Two-electron density-matrix bounds for triplet PCl, (12e, 8o)

The bond length is set to 2.04 Å. H is the Coulomb Hamiltonian of 12 electrons in the 8 natural orbitals of a ³A₂ CASSCF/cc-pVDZ solution, with 10 inner orbitals (6 a₁, 2 b₁, 2 b₂) kept full. This finite model is defined by its integrals in double precision, and its lower bounds say nothing about the continuum.

Orbitals (C2v labels; main atomic weights):
1 (a₁): Cl 3sσ
2 (b₁), 3 (b₂): Cl 3pπ
4 (a₁): P 3sσ
5 (a₁): σ; Cl 3p 65%, P 3p 32%
6 (b₁), 7 (b₂): P 3pπ
8 (a₁): σ*; P 3p 58%, Cl 3p 27%

The determinant Φ with occupations |22222110⟩ and unpaired spins up lies at −800.2327 hartree. E is H's lowest triplet eigenvalue, in millihartree (mEh) from there, and −E will be called the correlation energy. How closely does each positivity condition bound E, and what does it forbid?

Energy bounds are rounded outwards (lower ones down, upper ones up). The gaps and percentages that follow come from the printed numbers, and are rounded down where marked ≥.

⟨H⟩ is linear in the one- and two-electron density matrices (the moments), so its minimum under conditions that every state obeys is a lower bound, here certified in interval arithmetic. The minimizing moments are called the optimum. With annihilators a, occupations n = a†a and their total N, ⟨B†B⟩ ≥ 0 for any linear combination B of monomials aa (D), a†a† (Q) or a†a (G). For aaa (T1) or a†aa (T2), the three-electron terms cancel in ⟨B†B + BB†⟩ ≥ 0. With S_z = S = 1, the sum rules are ⟨X(N↑ − 7)⟩ = ⟨X(N↓ − 5)⟩ = ⟨XS₊⟩ = 0 for X = 1 or a†a. They fix 21 ↑↑, 35 ↑↓ and 10 ↓↓ electron pairs, and 0, 3 and 3 hole pairs. The 876 distinct moments fill blocks of these sizes.
operators | A₁ | A₂ | B₁ | B₂
D, Q, ΔS_z = 0 | 24 | 8 | 16 | 16
D, Q, ΔS_z = ±1 | 8 | 4 | 8 | 8
G, ΔS_z = 0 | 48 | 16 | 32 | 32
G, ΔS_z = ±1 | 24 | 8 | 16 | 16
T1, ΔS_z = ±1/2 | 64 | 48 | 56 | 56
T1, ΔS_z = ±3/2 | 12 | 16 | 14 | 14
T2, ΔS_z = ±1/2 | 224 | 144 | 184 | 184
T2, ΔS_z = ±3/2 | 64 | 48 | 56 | 56

H couples Φ by V = 102 mEh to a function with occupations |22220112⟩ that lies Δ = 964 above it, so those two alone reach about Δ/2 − √(V² + Δ²/4) = −11. Full CI (96 ³A₂ functions) gives a state Ψ with the leading weights |22222110⟩ 0.976, |22220112⟩ 0.0090, |21221211⟩ 0.0039, |22121121⟩ 0.0039, |22212111⟩ 0.0021, |22202112⟩ 0.0017 and occupations 2.000, 1.995, 1.995, 1.994, 1.972, 1.005, 1.005, 0.035. Ψ proves E ≤ −23.7457 and is numerically exact, so a lower bound's gap to that is its own slack. Among cheaper upper bounds, CISD (47 functions) gives −22.76 and CISDT (84 functions) gives −23.7349, with excitations counted by orbital occupations.

In the ladder, Pauli caps each spin orbital at one electron. An eigenvalue is the least value of a condition's mean square over B with coefficients of norm 1, and the last column has those below −10⁻⁵ of the next two conditions, at each optimum.
conditions | E ≥ | gap | gap over −E | seconds | eigenvalues
D | −10559 | 10535.2543 | 44367% | 0.3 | Q −4.8, G −30
D+Pauli | −6775 | 6751.2543 | 28431% | 0.4 | Q −1.0, G −8.3
DQ | −62.9 | 39.1543 | 165% | 0.5 | G −0.26, T1 −0.11
DG | −33.72 | 9.9743 | 42% | 0.6 | Q −0.028, T1 −0.022
DQG | −24.135 | 0.3893 | 1.6% | 0.7 | T1 −0.0011, T2 −0.0017
DQG+T1 | −23.986 | 0.2403 | 1.0% | 1.4 | T2 −0.00064
DQG+T2 | −23.7474 | 0.0017 | 0.0072% | 10 | –
DQG+T1+T2 | −23.7474 | 0.0017 | 0.0072% | 10 | –

D alone lets orbital 4 [P 3sσ] hold 5.77 electrons, and Pauli closes 36% of the D gap.

The D+Pauli optimum violates Q, for example on orbital 4 [P 3sσ]. For B = a†₄↑a†₄↓, B†B = (1−n₄↑)(1−n₄↓) = 1 − n₄↑ − n₄↓ + n₄↑n₄↓ has the mean 0.002 in Ψ, but −0.811 in that optimum. In all, Q closes 99.4% of the D+Pauli gap. Imposing this inequality alone gives E ≥ −6677, or 1.5% of the gain from Q.

The DQ optimum violates G, for example on orbitals 2 [Cl 3pπ], 5 [σ], 6 [P 3pπ] and 8 [σ*]. Take B₁ = a†₈↑a₅↑, B₂ = a†₆↓a₂↓ and B₃ = a†₅↓a₈↓.
rounded mean of | Ψ | DQ
B₁†B₁ = n₅↑(1−n₈↑) = n₅↑ − n₅↑n₈↑ | 0.981 | 0.949
B₂†B₂ = n₂↓(1−n₆↓) = n₂↓ − n₂↓n₆↓ | 0.994 | 0.927
B₃†B₃ = (1−n₅↓)n₈↓ = n₈↓ − n₅↓n₈↓ | 0.013 | 0.040
B₁†B₂ = a†₅↑a₈↑a†₆↓a₂↓ = −a†₅↑a†₆↓a₈↑a₂↓ | 0.005 | 0.004
B₁†B₃ = a†₅↑a₈↑a†₅↓a₈↓ = a†₅↑a†₅↓a₈↓a₈↑ | −0.094 | −0.192
B₂†B₃ = a†₂↓a₆↓a†₅↓a₈↓ = a†₂↓a†₅↓a₈↓a₆↓ | −0.040 | −0.193
For B = B₁ + B₂ + 4B₃, the last column gives ⟨B†B⟩ = 0.949 + 0.927 + 16×0.040 + 2×0.004 − 8×0.192 − 8×0.193 = −0.556, against 1.121 in Ψ. In all, G closes 99.0% of the DQ gap. Imposing this 3×3 block alone gives E ≥ −57.6, or 14% of the gain from G. All of G on these 4 orbitals gives E ≥ −45.2, or 46% of that gain.

The DG optimum violates Q, for example on orbitals 5 [σ] and 8 [σ*]. For B = a†₅↑a†₈↑, B†B = (1−n₅↑)(1−n₈↑) = 1 − n₅↑ − n₈↑ + n₅↑n₈↑ has the rounded mean 0.000 in Ψ, but −0.009 in that optimum. In all, Q closes 96% of the DG gap. Imposing this inequality alone gives E ≥ −32.72, or 10% of the gain from Q. All of Q on these 2 orbitals gives E ≥ −32.46, or 13% of that gain.

The DQG optimum violates T1, for example on orbitals 4 [P 3sσ], 5 [σ] and 8 [σ*]. Take B₁ = a₅↓a₄↓a₄↑ and B₂ = a₈↓a₈↑a₅↓ (braces are anticommutators).
rounded mean of | Ψ | DQG
{B₁†, B₁} = n₄↑n₄↓n₅↓ + (1−n₄↑)(1−n₄↓)(1−n₅↓) = 1 − n₄↑ − n₄↓ − n₅↓ + n₄↑n₄↓ + n₄↑n₅↓ + n₄↓n₅↓ | 0.98229 | 0.98285
{B₂†, B₂} = n₅↓n₈↑n₈↓ + (1−n₅↓)(1−n₈↑)(1−n₈↓) | 0.00236 | 0.00170
{B₁†, B₂} = [n₅↓ + (1−n₅↓)]a†₄↑a†₄↓a₈↓a₈↑ = a†₄↑a†₄↓a₈↓a₈↑ | −0.04092 | −0.04377
In the last column the cross term's size exceeds the Cauchy–Schwarz limit √(0.98285×0.00170) = 0.04088. For B = B₁ + 19B₂, ⟨B†B + BB†⟩ = 0.98285 + 361×0.00170 − 38×0.04377 = −0.06671, against 0.27929 in Ψ. In all, T1 closes 38% of the DQG gap. Imposing this 2×2 block alone gives E ≥ −24.131, or 2.7% of the gain from T1. All of T1 on these 3 orbitals gives E ≥ −24.113, or 15% of that gain.

The DQG optimum violates T2, for example on orbitals 4 [P 3sσ], 5 [σ], 6 [P 3pπ] and 8 [σ*]. Take B₁ = a†₈↑a₅↓a₄↓, B₂ = a†₆↑a₆↓a₄↓ and B₃ = a†₄↑a₈↓a₅↓, with {B₂†, B₃} = 0.
rounded mean of | Ψ | DQG
{B₁†, B₁} = n₄↓n₅↓(1−n₈↑) + (1−n₄↓)(1−n₅↓)n₈↑ = n₈↑ + n₄↓n₅↓ − n₄↓n₈↑ − n₅↓n₈↑ | 0.97685 | 0.97715
{B₂†, B₂} = n₄↓(1−n₆↑)n₆↓ + (1−n₄↓)n₆↑(1−n₆↓) | 0.00314 | 0.00276
{B₃†, B₃} = (1−n₄↑)n₅↓n₈↓ + n₄↑(1−n₅↓)(1−n₈↓) | 0.00235 | 0.00191
{B₁†, B₂} = −[n₄↓ + (1−n₄↓)]a†₅↓a†₆↑a₈↑a₆↓ = −a†₅↓a†₆↑a₈↑a₆↓ | −0.01644 | −0.01795
{B₁†, B₃} = [n₅↓ + (1−n₅↓)]a†₄↑a†₄↓a₈↓a₈↑ = a†₄↑a†₄↓a₈↓a₈↑ | −0.04092 | −0.04377
For B = B₁ + 5B₂ + 17B₃, the last column gives ⟨B†B + BB†⟩ = 0.97715 + 25×0.00276 + 289×0.00191 − 10×0.01795 − 34×0.04377 = −0.06954, against 0.17882 in Ψ. In all, T2 closes 99.6% of the DQG gap. Imposing this 3×3 block alone gives E ≥ −24.129, or 1.5% of the gain from T2. All of T2 on these 4 orbitals gives E ≥ −24.058, or 20% of that gain.

The DQG+T1 optimum violates T2, for example on orbitals 4 [P 3sσ], 5 [σ], 6, 7 [P 3pπ] and 8 [σ*]. Take B₁ = a†₆↑a₈↓a₆↓, B₂ = a†₇↑a₈↓a₇↓, B₃ = a†₈↑a₅↓a₄↓ and B₄ = a†₈↑a₈↓a₅↓, with {B₁†, B₃} = {B₂†, B₃} = 0.
rounded mean of | Ψ | DQG+T1
{B₁†, B₁} = (1−n₆↑)n₆↓n₈↓ + n₆↑(1−n₆↓)(1−n₈↓) = n₆↑ − n₆↑n₆↓ − n₆↑n₈↓ + n₆↓n₈↓ | 0.98019 | 0.97975
{B₂†, B₂} = (1−n₇↑)n₇↓n₈↓ + n₇↑(1−n₇↓)(1−n₈↓) | 0.98019 | 0.97975
{B₃†, B₃} = n₄↓n₅↓(1−n₈↑) + (1−n₄↓)(1−n₅↓)n₈↑ | 0.97685 | 0.97639
{B₄†, B₄} = n₅↓(1−n₈↑)n₈↓ + (1−n₅↓)n₈↑(1−n₈↓) | 0.00117 | 0.00092
{B₁†, B₂} = [n₈↓ + (1−n₈↓)]a†₆↓a†₇↑a₇↓a₆↑ = a†₆↓a†₇↑a₇↓a₆↑ | 0.00080 | 0.00083
{B₁†, B₄} = −[n₈↓ + (1−n₈↓)]a†₆↓a†₈↑a₆↑a₅↓ = −a†₆↓a†₈↑a₆↑a₅↓ | −0.01644 | −0.01699
{B₂†, B₄} = −[n₈↓ + (1−n₈↓)]a†₇↓a†₈↑a₇↑a₅↓ = −a†₇↓a†₈↑a₇↑a₅↓ | −0.01644 | −0.01699
{B₃†, B₄} = −[n₅↓(1−n₈↑) − (1−n₅↓)n₈↑]a†₄↓a₈↓ = −(n₅↓ − n₈↑)a†₄↓a₈↓ | 0.02252 | 0.02243
For B = B₁ + B₂ − B₃ + 43B₄, the last column gives ⟨B†B + BB†⟩ = 0.97975 + 0.97975 + 0.97639 + 1849×0.00092 + 2×0.00083 − 86×0.01699 − 86×0.01699 − 86×0.02243 = −0.21263, against 0.33776 in Ψ. In all, T2 closes 99.3% of the DQG+T1 gap. Imposing this 4×4 block alone gives E ≥ −23.980, or 2.5% of the gain from T2. All of T2 on these 5 orbitals gives E ≥ −23.966, or 8.4% of that gain.

The optima's moments, here and above, are uncertified. In this selection, n with no arrow counts both spins, and S is an orbital's spin.
rounded mean of | Ψ | DQG+T1+T2 | DQG+T1 | DQG | DQ
n₁ | 2.000 | 2.000 | 1.999 | 1.999 | 2.000
n₂, n₃ | 1.995 | 1.995 | 1.994 | 1.994 | 1.932
n₄ | 1.994 | 1.994 | 1.994 | 1.994 | 1.984
n₅ | 1.972 | 1.972 | 1.971 | 1.971 | 1.917
n₆, n₇ | 1.005 | 1.005 | 1.006 | 1.006 | 1.071
n₈ | 0.035 | 0.035 | 0.036 | 0.036 | 0.095
a†₈↑a†₈↓a₅↓a₅↑ | −0.094 | −0.094 | −0.095 | −0.094 | −0.192
a†₈↑a†₈↓a₄↓a₄↑ | −0.041 | −0.041 | −0.042 | −0.044 | −0.062
a†₈↑a†₈↓a₁↓a₁↑ | −0.015 | −0.015 | −0.015 | −0.015 | −0.013
S₆·S₇ | 0.248 | 0.248 | 0.247 | 0.247 | 0.221
S₅·S₈ | −0.006 | −0.006 | −0.006 | −0.006 | 0.000

So −23.7474 ≤ E ≤ −23.7457. CISD provably holds at least 22.76/24.135 ≥ 94.3% of the correlation energy by DQG, and 22.76/23.7474 ≥ 95.8% by DQG+T1+T2.